Entropy of the four-colouring problem on a three-dimensional net with coordination 4

The infinite net has sites A, B and C in each cell (x,y,z). The bonds are A–B, A–C, A–C(0,1,0), A–C(0,0,−1), B–B(1,0,0), B–C(1,0,0) and their translates, where a bare letter means cell 0. Each site has one of the colours a, b, c, d, and δᵢⱼ is 1 for equal colours and 0 otherwise. The Boltzmann weight has a factor (1 − δᵢⱼ) for each bond. Z sums these weights on a box of N sites with free boundaries. Bound p = lim (ln Z)/N, the entropy per site.

Bounds are rounded outwards (lower ones down, upper ones up). Gaps and percentages come from the printed numbers.

Label sublattices by x mod 2, and give the states a, b, c, d independent probabilities (1/2, 0, 1/2, 0) on A₀, B₁ and C₁; (0, 1/2, 0, 1/2) on A₁, B₀ and C₀, which breaks no exclusion. No state has an entropy above p, so p ≥ 0.6931.

Order the sites by z, then y, then x, then letter, and write the weight as a product of one factor W per site, which depends on that site and on a few earlier ones, its shield. Summing over the last site turns its W into a number R(shield), and so on backwards, so each site multiplies Z by between min R and max R. Moving a positive factor from some sites in one W to their translates in another leaves p unchanged, and can make R more even. Each site is numbered 0, and its shield 1, 2, … is the first k of its list, but always includes those before the semicolon, with which it interacts.
A: C(0,0,−1); B(−1,0,0), A(0,−1,0), C(0,1,−1), A(1,−1,0), C(1,0,−1), C(−1,1,−1), A(2,−1,0)
B: A, B(−1,0,0); A(1,−1,0), C(1,0,−1), A(2,−1,0), C(2,0,−1), A(3,−1,0), C(3,0,−1)
C: A, B(−1,0,0), A(0,−1,0); C(0,−1,0), C(−1,0,0), C(1,−1,0), B, C(−2,0,0)
Shield states are listed up to permuting the colours. States that break an exclusion within the shield cannot occur, and are left out.

With nothing moved, only the sites that interact with site 0 matter.
A: W = (1 − δ₀₁), and R = 3 always.
B: W = (1 − δ₀₁)(1 − δ₀₂), so R(aa) = 3, R(ab) = 2.
C: W = (1 − δ₀₁)(1 − δ₀₂)(1 − δ₀₃), so R(aaa) = 3, R(aab) = R(aba) = R(abb) = 2, R(abc) = 1.
Hence 3 × 2 × 1 ≤ e^(3p) ≤ 3 × 3 × 3, and 0.597 ≤ p ≤ 1.099.

At k = 2, move factors from 1,2 of B to 0,2 of A and 1,2 of C to 0,2 of A.
A: W = (1 − δ₀₁) · (3/2)^(2δ₀₂), so R(aa) = 3, R(ab) = 9/4 + 2 = 17/4.
B: W = (1 − δ₀₁)(1 − δ₀₂) · (2/3)^δ₁₂, and R = 3×2/3 = 2 always.
C: W = (1 − δ₀₁)(1 − δ₀₂)(1 − δ₀₃) · (2/3)^δ₁₂, so R(aaa) = R(aba) = R(abb) = 3×2/3 = 2, R(aab) = 2×2/3 = 4/3, R(abc) = 1.
Hence 3 × 2 × 1 ≤ e^(3p) ≤ 17/4 × 2 × 2, and 0.597 ≤ p ≤ 0.945.

At k = 4, move factors from 1,3 of A to 4,0 of A; 1,2 of A to 4,0 of B; 1,2 of B to 0,2 of A; 1,2 of C to 0,2 of A; 1,3 of C to 0,3 of A and 2,3 of C to 0,3 of B.
A: W = (1 − δ₀₁) · (9/10)^(δ₀₄ − δ₁₃) · (5/4)^(δ₀₂ + δ₀₃ + δ₁₂) · (3/2)^δ₀₂, so R(aaaa) = 25/6, R(aaab) = 145/36, R(aaba) = 65/16, R(aabb) = 45/32 + 2×5/4 = 125/32, R(aabc) = R(abcb) = 63/16, R(abaa) = 155/36, R(abab) = 295/72, R(abac) = 151/36, R(abba) = 75/32 + 2 = 139/32, R(abbb) = 263/64, R(abbc) = 679/160, R(abca) = 33/8, R(abcc) = 4, R(abcd) = 161/40.
B: W = (1 − δ₀₁)(1 − δ₀₂) · (4/5)^(−δ₀₃ + δ₀₄) · (2/3)^δ₁₂, so R(aaab) = 28/15, R(aaba) = 13/6, R(aabc) = 61/30, R(abac) = R(abbc) = 4/5 + 1 = 9/5, R(abca) = R(abcb) = 5/4 + 1 = 9/4, R(abcd) = 41/20, and otherwise R = 2.
C: With the exclusion already obeyed on 3–4, W = (1 − δ₀₁)(1 − δ₀₂)(1 − δ₀₃) · (4/5)^(δ₁₂ + δ₁₃ + δ₂₃), so R(aaab) = 3×64/125 = 192/125, R(abca) = R(abcb) = R(abcd) = 1, and otherwise R = 8/5.
Hence 125/32 × 9/5 × 1 ≤ e^(3p) ≤ 139/32 × 9/4 × 8/5, and 0.650 ≤ p ≤ 0.917.

Next, arbitrary moved factors are optimized for each side separately, the lower one by a local search. The upper bound is then the Markov entropy decomposition, which replaces the entropy per site by that of a site given its shield. Gaps are relative to Δ ≈ 0.825, the midpoint of the best bounds.
k | shield states | p ≥ | p ≤ | gap/Δ | time
1 | 8 | 0.597 | 1.099 | 61% | 0.07 s
2 | 9 | 0.597 | 0.945 | 42% | 0.07 s
3 | 15 | 0.693 | 0.882 | 23% | 0.08 s
4 | 40 | 0.767 | 0.876 | 13% | 0.1 s
5 | 138 | 0.781 | 0.875 | 11% | 0.1 s
6 | 510 | 0.792 | 0.861 | 8.4% | 0.2 s
7 | 1,722 | 0.794 | 0.858 | 7.8% | 0.7 s
8 | 6,750 | 0.797 | 0.853 | 6.8% | 2 s

Adding A(0,−1,0) for A and A(1,−1,0) for B at k = 3 divides the gap by 1.8, while adding C(−1,1,−1) for A, A(3,−1,0) for B and B for C at k = 7 removes 7.2% of it. The table's lower bounds first beat the product state's at k = 4. The Bethe approximation, 0.8109, is not excluded by the bounds. At k = 6, the upper bound is 1.099 with nothing moved, no better with one-site factors, 0.889 with pairs, 0.862 with triples and 0.861 with four-site factors, as with all factors.